15 free fermions in a floor plan of twelve rectangles

· A · B
C D E F
G H I ·
J K L ·

The lettered columns are 2, 3, 2 and 2 wide, and the rows, from the top, 2, 3, 2 and 1 high. Spinless fermions fill the lowest 15 levels λₙ of the continuum −∇² in their union, which has hard walls. Bound each level and the total energy. Which particle numbers close a shell?

Bounds, including those on the gaps between levels, are rounded outwards (lower ones down, upper ones up). Gaps and percentages come from the printed bounds.

With area 58, the Li–Yau bound on the sum is 2π×15²/58 ≥ 24.37. Cutting the region into rectangles, and freeing each side that isn't entirely wall, lowers every level. A rectangle's levels are π² times the sum of (half-waves/length)² along x and y:

piece | size | hard on | levels/π²
A | 3×2 | left, right, top | (1/3)² + (1/4)² = 25/144; too high: (2/3)² + (1/4)² = 73/144
B | 2×2 | left, right, top | (1/2)² + (1/4)² = 5/16; too high: (1/2)² + (3/4)² = 13/16
CDEGHIJKL | 7×6 | left, bottom | (1/14)² + (1/12)² = 85/7056; (3/14)² + (1/12)² = 373/7056; (1/14)² + (1/4)² = 53/784; (3/14)² + (1/4)² = 85/784; (5/14)² + (1/12)² = 949/7056; (1/14)² + (5/12)² = 1261/7056; (5/14)² + (1/4)² = 149/784; (3/14)² + (5/12)² = 1549/7056; (1/2)² + (1/12)² = 37/144; (5/14)² + (5/12)² = 2125/7056; (1/2)² + (1/4)² = 5/16; too high: (1/14)² + (7/12)² = 2437/7056
F | 2×3 | right, bottom | (1/4)² + (1/6)² = 13/144; (1/4)² + (1/2)² = 5/16; too high: (3/4)² + (1/6)² = 85/144

Hard partitions raise every level:

piece | size | levels/π²
A | 3×2 | (1/3)² + (1/2)² = 13/36; too high: (2/3)² + (1/2)² = 25/36
BF | 2×5 | (1/2)² + (1/5)² = 29/100; (1/2)² + (2/5)² = 41/100; too high: (1/2)² + (3/5)² = 61/100
CDEGHIJKL | 7×6 | (1/7)² + (1/6)² = 85/1764; (2/7)² + (1/6)² = 193/1764; (1/7)² + (1/3)² = 58/441; (2/7)² + (1/3)² = 85/441; (3/7)² + (1/6)² = 373/1764; (1/7)² + (1/2)² = 53/196; (3/7)² + (1/3)² = 130/441; (2/7)² + (1/2)² = 65/196; (4/7)² + (1/6)² = 625/1764; (3/7)² + (1/2)² = 85/196; (4/7)² + (1/3)² = 193/441; (1/7)² + (2/3)² = 205/441; too high: (2/7)² + (2/3)² = 232/441

Crouzeix–Raviart levels μₙ on triangles of diameter at most h give 1/λₙ ≤ 1/μₙ + (0.1893h)² (Liu). This proves λ₁₉ ≥ 5.47, which lets the Lehmann–Goerisch method turn 18 piecewise polynomial Ritz functions into lower bounds. Level by level, there are four lower bounds and two upper ones:

n | ≥ cut | ≥ enclosing 9×8 box | ≥ Liu | ≥ Lehmann | ≤ Ritz | ≤ partitioned
1 | 0.118 | 0.276 | 0.417 | 0.420296 | 0.420298 | 0.476
2 | 0.521 | 0.641 | 0.966 | 0.973374 | 0.973378 | 1.080
3 | 0.667 | 0.738 | 1.079 | 1.088529 | 1.088533 | 1.299
4 | 0.891 | 1.104 | 1.482 | 1.495614 | 1.495619 | 1.903
5 | 1.070 | 1.250 | 1.854 | 1.869585 | 1.869589 | 2.087
6 | 1.327 | 1.509 | 1.972 | 1.991455 | 1.991460 | 2.669
7 | 1.713 | 1.713 | 2.182 | 2.202795 | 2.202801 | 2.863
8 | 1.763 | 1.875 | 2.788 | 2.814698 | 2.814703 | 2.910
9 | 1.875 | 2.103 | 2.909 | 2.941871 | 2.941879 | 3.274
10 | 2.166 | 2.484 | 3.064 | 3.110271 | 3.110292 | 3.497
11 | 2.535 | 2.566 | 3.224 | 3.263514 | 3.263531 | 3.565
12 | 2.972 | 2.589 | 3.635 | 3.680973 | 3.681007 | 4.047
13 | 3.084 | 2.954 | 3.998 | 4.059630 | 4.059686 | 4.281
14 | 3.084 | 3.200 | 4.114 | 4.173196 | 4.173258 | 4.320
15 | 3.084 | 3.337 | 4.277 | 4.344230 | 4.344355 | 4.588

Below, bracketing sums the cut and partitioned columns, and the finer Liu row and the last row sum theirs. The other rows are separate runs. Rows with a polynomial degree use Lehmann–Goerisch and Ritz, on meshes that are plain or graded towards the re-entrant corners. Liu's totals are compared with the last upper bound.

method | size | total ≥ | total ≤ | gap/upper | time
bracketing | 4 and 3 pieces | 26.8 | 42.9 | 38% | –
Liu, h = 1.0 | 410 edges | 32.73 | – | 15% | 70 ms
Liu, h = 0.25 | 6824 edges | 37.96 | – | 1.2% | 1.2 s
degree 2 | 123 functions | no bound, as Ritz value 18 is 5.600 | 40.31 | – | 10 ms
degree 3 | 292 functions | 38.00 | 38.59 | 1.5% | 40 ms
degree 3, graded | 700 functions | 38.26 | 38.50 | 0.62% | 80 ms
degree 5, graded | 3166 functions | 38.43003 | 38.43039 | 0.00094% | 0.3 s

With λ₁₆ ≥ 4.785195, the lower bounds' mean spacing is 0.291. The widest proved gaps follow seven particles (at least 0.611, or 2.1 spacings), one particle (at least 0.553, or 1.9 spacings) and 15 particles (at least 0.440, or 1.5 spacings). Even the narrowest, after 13 particles, is at least 0.11, so all 15 levels are simple.